Barta's bound for the Heisenberg model on a 14-site fragment of the simple cubic lattice

For 14 spins 1/2, H = Σ Sᵢ·Sⱼ over 20 bonds: 1–2, 1–7, 2–9, 3–4, 3–6, 4–5, 4–7, 4–10, 5–8, 6–7, 6–11, 7–8, 7–9, 7–12, 8–13, 9–14, 10–12, 11–12, 12–13, 12–14. Bound the lowest energy E with total Sᶻ = 1, and the step from E to the lowest energy with Sᶻ = 2.

Bounds are rounded outwards (lower ones down, upper ones up) unless marked “about”. Errors and the step's range come from the printed bounds.

Rotating the sublattice {1,4,6,8,9,12} by π about z (Marshall) makes every exchange element −1/2, so E ≥ min Hψ/ψ for any ψ > 0 on the 3003 configurations with 6 spins down. By Lieb–Mattis the ground state has spin (8 − 6)/2 = 1, so E is its energy. If a counts antiparallel bonds, ψ = 1 has Hψ/ψ = 5 − a. As a is at most 20 and averages 20×2×6×8/(14×13) = 960/91, −15 ≤ E ≤ −5.549.

Take ψ = tᵃ with t = 1.24. Exchanging an antiparallel bond's spins adds −½t^(the change in a) to the diagonal energy. The worst configuration at each a:
a | configurations | down spins of the worst | Hψ/ψ
20 | 1 | {1,4,6,8,9,12} | −5 − ½(t⁻² + 6t⁻³ + 3t⁻⁴ + 4t⁻⁵ + t⁻⁶ + 3t⁻⁷ + t⁻⁸ + t⁻⁹) ≥ −8.848
18 | 1 | {2,4,6,8,9,12} | −4 − ½(t² + t⁻¹ + 5t⁻³ + 3t⁻⁴ + 6t⁻⁵ + t⁻⁶ + t⁻⁷) ≥ −8.390
17 | 7 | {2,4,6,8,12,14} | −3.5 − ½(t + 1 + t⁻¹ + 10t⁻³ + 4t⁻⁴) ≥ −8.492
16 | 31 | {1,6,8,9,10,12} | −3 − ½(t⁴ + 2t⁻¹ + t⁻² + 7t⁻³ + t⁻⁴ + 4t⁻⁵) ≥ −8.044
15 | 58 | {2,4,6,7,8,12} | −2.5 − ½(t³ + t² + 6t⁻¹ + 4t⁻² + 3t⁻³) ≥ −8.729
14 | 106 | {2,4,6,7,8,14} | −2 − ½(t³ + 3t + 2 + 3t⁻¹ + 3t⁻² + 2t⁻³) ≥ −8.524
13 | 276 | {4,7,8,9,11,12} | −1.5 − ½(t⁴ + t³ + 2t + 1 + 6t⁻¹ + 2t⁻²) ≥ −8.446
12 | 437 | {6…10,12} | −1 − ½(2t⁴ + t² + 3t + 6t⁻¹) ≥ −8.413
11 | 568 | {1,4,6,7,8,9} | −0.5 − ½(t⁹ + 3t + 2 + 3t⁻¹ + 2t⁻²) ≥ −8.686
10 | 595 | {1,4,6,7,8,10} | −½(2t⁵ + t³ + t² + 2t + 2 + 2t⁻¹) ≥ −7.701
9 | 459 | {1,6,7,8,9,11} | 0.5 − ½(t⁶ + t⁵ + 2t³ + 3t + 1 + t⁻¹) ≥ −7.454
8 | 306 | {1,3,4,6,7,8} | 1 − ½(t⁷ + t⁵ + t³ + 2t² + t + 1 + t⁻¹) ≥ −6.734
7 | 118 | {2,10…14} | 1.5 − ½(t⁹ + t⁴ + 2t³ + t + 1 + t⁻¹) ≥ −6.578
6 | 38 | {1…5,10} | 2 − ½(t⁶ + t⁵ + t⁴ + 3t³) ≥ −5.326
5 | 2 | {3,4,5,6,10,11} | 2.5 − ½(t⁶ + t⁵ + 3t³) ≥ −3.644
So E ≥ −8.848. Raising t worsens the row a = 11, and lowering it a = 20. Numerically, those values of a hold 5.7% and 21% of the true state's weight.

For comparison, H is the sum of the stars of 2, 3, 4 and 5 bonds around {1,4,6,8,9,12}, with the minima −(2 + 2)/4, −(3 + 2)/4, −(4 + 2)/4 and −(5 + 2)/4, so E ≥ −1 − 3×1.25 − 1.5 − 1.75 = −8.

The eigenvector certifies −7.38909 ≤ E ≤ −7.38908. Barta's and Rayleigh's bounds, each optimized, with parameters counted after symmetry and errors relative to that upper end:
  tᵃ (1 parameter): −8.793 (19%) and −6.909 (6.5%)
  a factor per bond and site (25 parameters, 0.1 s): −7.927 (7.3%) and −7.230 (2.2%)
  + pairs at distance 2 (48 parameters, 0.7 s): −7.727 (4.6%) and −7.311 (1.1%)
  + all pairs (60 parameters, 0.7 s): −7.696 (4.2%) and −7.327 (0.84%)
Rayleigh's best t is about 1.368, and at its unrounded value Barta's bound is about −13.6.

With 5 spins down, such functions give [−6.93, −6.542]. So by them alone the step lies between −6.93 + 7.327 = 0.397 and −6.542 + 7.696 = 1.154. That sector's eigenvector certifies [−6.59064, −6.59063], and the two eigenvectors narrow the difference to [0.79844, 0.79846].